Rotating before bounding: a cluster–Ising model on two triangles that share a side

Each site has a spin ½ with Pauli matrices X, Y, Z, and a string is a product of these. Enclose the lowest eigenvalue E₀ of
  (a) H = −4X₁Z₂Z₃ − Z₁X₂Z₃Z₄ − Z₁Z₂X₃Z₄ − 4Z₂Z₃X₄ + 2Z₁Z₂ + 2Z₁Z₃ + Z₂Z₃ + 2Z₂Z₄ + 2Z₃Z₄
  (b) H = −4X₁Z₂Z₃ − Z₁X₂Z₃Z₄ − Z₁Z₂X₃Z₄ − 4Z₂Z₃X₄ + 2X₁X₂ + X₁X₃ + X₂X₃ + X₂X₄ + 2X₃X₄

Bounds, including intermediate ones, are rounded outwards (lower ones down, upper ones up). Percentages come from the rounded numbers as printed.

(a) A sum Σ aP of mutually anticommuting strings squares to Σ a², so it is at least −√(Σ a²). Splitting the terms into such groups,
  2Z₁Z₂ − 4X₁Z₂Z₃ ≥ −√(4 + 16) = −2√5
  2Z₁Z₃ − Z₁Z₂X₃Z₄ ≥ −√(4 + 1) = −√5
  −4Z₂Z₃X₄ + 2Z₃Z₄ ≥ −√(16 + 4) = −2√5
  2Z₂Z₄ − Z₁X₂Z₃Z₄ ≥ −√(4 + 1) = −√5
  Z₂Z₃ ≥ −1
and E₀ ≥ −1 − 6√5 ≥ −14.4165.

A unitary U = exp(iθG/2) keeps the spectrum but changes this bound, so G and θ can be chosen to improve it. A string P that anticommutes with G becomes U†PU = cP + i·sPG, where c = cos θ and s = sin θ. G = Y₁Z₃ with c = 0.96, s = −0.28 sends
  −4X₁Z₂Z₃ → −3.84X₁Z₂Z₃ − 1.12Z₁Z₂, −Z₁X₂Z₃Z₄ → −0.96Z₁X₂Z₃Z₄ + 0.28X₁X₂Z₄, 2Z₁Z₂ → 1.92Z₁Z₂ − 0.56X₁Z₂Z₃, 2Z₁Z₃ → 1.92Z₁Z₃ − 0.56X₁
and gives H′ = −4.4X₁Z₂Z₃ + 0.8Z₁Z₂ − 0.96Z₁X₂Z₃Z₄ + 0.28X₁X₂Z₄ − Z₁Z₂X₃Z₄ − 4Z₂Z₃X₄ + 1.92Z₁Z₃ − 0.56X₁ + Z₂Z₃ + 2Z₂Z₄ + 2Z₃Z₄.
G = Z₂Y₄ with c = 0.96, s = −0.28 sends
  −Z₁Z₂X₃Z₄ → −0.96Z₁Z₂X₃Z₄ + 0.28Z₁X₃X₄, −4Z₂Z₃X₄ → −3.84Z₂Z₃X₄ − 1.12Z₃Z₄, 2Z₂Z₄ → 1.92Z₂Z₄ − 0.56X₄, 2Z₃Z₄ → 1.92Z₃Z₄ − 0.56Z₂Z₃X₄
and gives H″ = −4.4X₁Z₂Z₃ + 0.8Z₁Z₂ − 0.96Z₁X₂Z₃Z₄ + 0.28X₁X₂Z₄ − 0.96Z₁Z₂X₃Z₄ + 0.28Z₁X₃X₄ − 4.4Z₂Z₃X₄ + 0.8Z₃Z₄ + 1.92Z₁Z₃ − 0.56X₁ + Z₂Z₃ + 1.92Z₂Z₄ − 0.56X₄.

Grouping again,
  −0.56X₁ + 0.8Z₁Z₂ ≥ −0.977
  1.92Z₁Z₃ − 4.4X₁Z₂Z₃ + 0.28X₁X₂Z₄ ≥ −4.809
  Z₂Z₃ − 0.96Z₁X₂Z₃Z₄ ≥ −1.387
  −0.56X₄ − 0.96Z₁Z₂X₃Z₄ + 0.8Z₃Z₄ ≥ −1.37
  0.28Z₁X₃X₄ − 4.4Z₂Z₃X₄ + 1.92Z₂Z₄ ≥ −4.809
so E₀ ≥ −13.352.

For an upper bound, use the original H and start from the state with X₁Z₂Z₃ = Z₂Z₃X₄ = Z₁Z₂X₃Z₄ = Z₁X₂Z₃Z₄ = 1. Apply U in turn for
  G = Z₃Y₄, c₁ = 12/13, s₁ = −5/13
  G = Y₁Z₃, c₂ = 12/13, s₂ = −5/13
  G = Z₁Z₂Y₃, c₃ = 12/13, s₃ = −5/13
  G = Y₁Z₂, c₄ = 12/13, s₄ = −5/13
Only products of the fixed strings have nonzero means in the starting state, so ⟨X₁Z₂Z₃⟩ = c₂c₄ − s₁s₂s₃s₄ = 23711/28561, ⟨Z₁X₂Z₃Z₄⟩ = c₁c₂ = 144/169, ⟨Z₁Z₂X₃Z₄⟩ = c₃c₄ = 144/169, ⟨Z₂Z₃X₄⟩ = c₁c₃ = 144/169, ⟨Z₁Z₂⟩ = s₂c₄ + s₁c₂s₃s₄ = −11640/28561, ⟨Z₁Z₃⟩ = s₁s₂s₃c₄ + c₂s₄ = −11640/28561, ⟨Z₂Z₃⟩ = s₁s₃ = 25/169, ⟨Z₂Z₄⟩ = s₁ = −5/13, ⟨Z₃Z₄⟩ = s₃ = −5/13. This gives ⟨H⟩ = −4·(23711/28561) − 144/169 − 144/169 − 4·(144/169) + 2·(−11640/28561) + 2·(−11640/28561) + 25/169 + 2·(−5/13) + 2·(−5/13) ≤ −11.4539.

Hence −13.352 ≤ E₀ ≤ −11.4539, a gap of 17% of the trial energy's depth below the spectrum's mean (at 0). Numerically (uncertified) E₀ ≈ −11.5155, so the lower bound has 97% of the slack.

(b) Grouping the terms,
  2X₁X₂ − 4X₁Z₂Z₃ ≥ −√(4 + 16) = −2√5
  X₂X₃ − Z₁Z₂X₃Z₄ ≥ −√(1 + 1) = −√2
  X₂X₄ − Z₁X₂Z₃Z₄ ≥ −√(1 + 1) = −√2
  2X₃X₄ − 4Z₂Z₃X₄ ≥ −√(4 + 16) = −2√5
  X₁X₃ ≥ −1
and E₀ ≥ −1 − 2√2 − 4√5 ≥ −12.7727.

G = Y₂Z₃ with c = 0.96, s = 0.28 sends
  −4X₁Z₂Z₃ → −3.84X₁Z₂Z₃ − 1.12X₁X₂, −Z₁X₂Z₃Z₄ → −0.96Z₁X₂Z₃Z₄ + 0.28Z₁Z₂Z₄, −4Z₂Z₃X₄ → −3.84Z₂Z₃X₄ − 1.12X₂X₄, 2X₁X₂ → 1.92X₁X₂ − 0.56X₁Z₂Z₃, X₁X₃ → 0.96X₁X₃ + 0.28X₁Y₂Y₃, X₂X₄ → 0.96X₂X₄ − 0.28Z₂Z₃X₄, 2X₃X₄ → 1.92X₃X₄ + 0.56Y₂Y₃X₄
and gives H′ = −4.4X₁Z₂Z₃ + 0.8X₁X₂ − 0.96Z₁X₂Z₃Z₄ + 0.28Z₁Z₂Z₄ − Z₁Z₂X₃Z₄ − 4.12Z₂Z₃X₄ − 0.16X₂X₄ + 0.96X₁X₃ + 0.28X₁Y₂Y₃ + X₂X₃ + 1.92X₃X₄ + 0.56Y₂Y₃X₄.

Grouping again,
  0.8X₁X₂ + 0.56Y₂Y₃X₄ − 0.96Z₁X₂Z₃Z₄ ≥ −1.37
  0.96X₁X₃ − 4.12Z₂Z₃X₄ ≥ −4.231
  X₂X₃ − Z₁Z₂X₃Z₄ ≥ −1.415
  −4.4X₁Z₂Z₃ + 1.92X₃X₄ + 0.28Z₁Z₂Z₄ ≥ −4.809
  0.28X₁Y₂Y₃ − 0.16X₂X₄ ≥ −0.323
so E₀ ≥ −12.148.

For an upper bound, use the original H and start from the state with X₁Z₂Z₃ = Z₂Z₃X₄ = Z₁Z₂X₃Z₄ = Z₁X₂Z₃Z₄ = 1. Apply U in turn for
  G = Y₂Z₃, c₁ = 24/25, s₁ = 7/25
  G = Z₂Y₃, c₂ = 24/25, s₂ = 7/25
Then ⟨X₁Z₂Z₃⟩ = ⟨Z₂Z₃X₄⟩ = c₁c₂ = 576/625, ⟨Z₁X₂Z₃Z₄⟩ = c₁ = 24/25, ⟨Z₁Z₂X₃Z₄⟩ = c₂ = 24/25, ⟨X₁X₂⟩ = ⟨X₂X₄⟩ = −s₁c₂ = −168/625, ⟨X₁X₃⟩ = ⟨X₃X₄⟩ = −c₁s₂ = −168/625, ⟨X₂X₃⟩ = 0. This gives ⟨H⟩ = −4·(576/625) − 24/25 − 24/25 − 4·(576/625) + 2·(−168/625) − 168/625 − 168/625 + 2·(−168/625) = −10.9056.

Hence −12.148 ≤ E₀ ≤ −10.9056, a gap of 11% of the trial energy's depth below the spectrum's mean (at 0). Numerically E₀ ≈ −10.9065, so the lower bound has over 99% of the slack.